Dicke model of 20 + 10 + 1 qubits

Qubits with Pauli matrices X, Y, Z form groups of N = 20, 10 and 1, and Σₛ sums over group s. They couple to an untruncated mode through q = a + a† and yₛ = ΣₛXᵢ/√Nₛ. In units of a's quantum,
H = a†a + 0.125Σ₁Zᵢ + 0.5Σ₂Zᵢ + Σ₃Zᵢ + 0.5qy₁ + 0.4qy₂ + 0.4qy₃.
Enclose the ground energy E over all spin sectors, and ⟨q²⟩.

Bounds are rounded outwards (lower ones down, upper ones up), and product states' energies are rounded up. Gaps come from the printed numbers.

With |A|² = A†A, a†a = |a − a†|²/4 + q²/4 − 1/2, so the commuting coordinates x = (q, y₁, y₂, y₃) have the potential xᵀKx/4, with K = [1, 1, 0.8, 0.8; 1, 0, 0, 0; 0.8, 0, 0, 0; 0.8, 0, 0, 0]. The qubits' splittings are Δ = 0.25, 1, 2. If each group were an oscillator (Holstein–Primakoff), the squared frequencies would be the eigenvalues of diag(1, 0.25, 1, 2)(K + diag(0, 0.25, 1, 2)), so z⁴ − 6.0625z³ + 7.205z² + 0.6475z − 0.99 = 0 and z ≈ −0.359, 0.384, 1.63, 4.41. A negative root means that ⟨X⟩ = 0 is unstable at large N, so there is no estimate. A product state with ⟨X⟩ = 0.989, 0.882, 0.948, and each mode in its best Gaussian state, gives E ≤ −16.7811. Ritz's method on 1274 permutation-symmetric states about it gives E ≤ −16.7976, a gain of C ≈ 0.0165.

From below, subtract |A|²/4 for one operator A on each mode and each qubit, as if the ground state were a Gaussian in x.
For a: A = (a − a†) + 0.971q + 1.158y₁ + 0.574y₂ + 0.499y₃. Its commutator leaves (0.971 − 1)/2 = −0.0145.
For a qubit of group 1: A = −icY + 1.294(X − y₁/√20) + (0.038q + 0.104y₁ − 0.051y₂ − 0.031y₃)/√20. Its own X has the weight 1.294 + (0.104 − 1.294)/20 = 1.2345, so c = 0.25/1.2345 ≈ 0.20251 makes the commutator supply 0.125Z. In the sum over the group, Σ(X − y/√N)² = N − y² and its cross terms cancel, so the group costs 20(c² + 1.294²)/4 ≤ 8.5773.
For a qubit of group 2: A = −icY + 1.46(X − y₂/√10) + (0.189q − 0.506y₁ + 1.339y₂ − 0.086y₃)/√10. Its own X has the weight 1.46 + (1.339 − 1.46)/10 = 1.4479, so c = 1/1.4479 ≈ 0.69066, and the cost is 10(c² + 1.46²)/4 ≤ 6.5216.
For the single qubit: A = −icY + 0.135q − 0.252y₁ − 0.07y₂ + 2.454y₃, with c = 2/2.454. Adding 2.507²(y₃² − 1)/4 = 0 makes its cost (c² + 2.507²)/4 ≤ 1.7374.
Let W's rows be the linear forms in x that end each A. What is left of K is
K + diag(0, 1.294², 1.46², 2.507²) − WᵀW = [0.001769, 0.001284, 0.000963, 0.001613; 0.001284, 0.003116, 0.000506, 0.000274; 0.000963, 0.000506, 0.001702, −0.001073; 0.001613, 0.000274, −0.001073, 0.005575].
That is positive semidefinite, with the nonzero pivots 0.0018, 0.0022, 0.0012, 1.8e-4, so E ≥ −0.0145 − 8.5773 − 6.5216 − 1.7374 = −16.8508.

With more digits, and with parts of W left out:
restriction | lower bound | gap/C | time
no x in the mode's A (adiabatic) | −17.282 | 29 | 20 ms
W diagonal | −18.400 | 97 | 20 ms
no q in the qubits' A | −16.862 | 3.9 | 20 ms
no y in the mode's A | −17.277 | 29 | 20 ms
no restriction | −16.8403 | 2.6 | 20 ms

Re-optimized squares give H + 0.01q² ≥ −16.306 and H − 0.01q² ≥ −17.4232. Subtracting E ≤ −16.7976 and dividing shows 49.16 ≤ ⟨q²⟩ ≤ 62.56 in the ground state, where a's vacuum has 1.

With one thing changed, and C taken afresh in each row:
change | product state's ⟨X⟩ | its energy | oscillator estimate | E | gap/C
mode–qubit couplings × 0.25 | 0, 0, 0 | −8.500000 | −8.522852 | [−8.522770, −8.522753] | 7.5e-4
× 0.5 | 0.639, 0.229, 0.348 | −8.590 | unstable | [−8.710, −8.677] | 0.38
× 0.75 | 0.959, 0.69, 0.833 | −11.194 | unstable | [−11.277, −11.230] | 1.3
× 1.5 | 0.998, 0.975, 0.99 | −34.9495 | unstable | [−34.9820, −34.9538] | 6.6
× 2 | 0.999, 0.992, 0.997 | −61.2686 | unstable | [−61.2911, −61.2728] | 4.4
each N × 4 | 0.989, 0.882, 0.948 | −67.124 | unstable | [−67.183, −67.140] | 2.7
each N × 20 | 0.989, 0.882, 0.948 | −335.622 | unstable | [−335.681, −335.639] | 2.5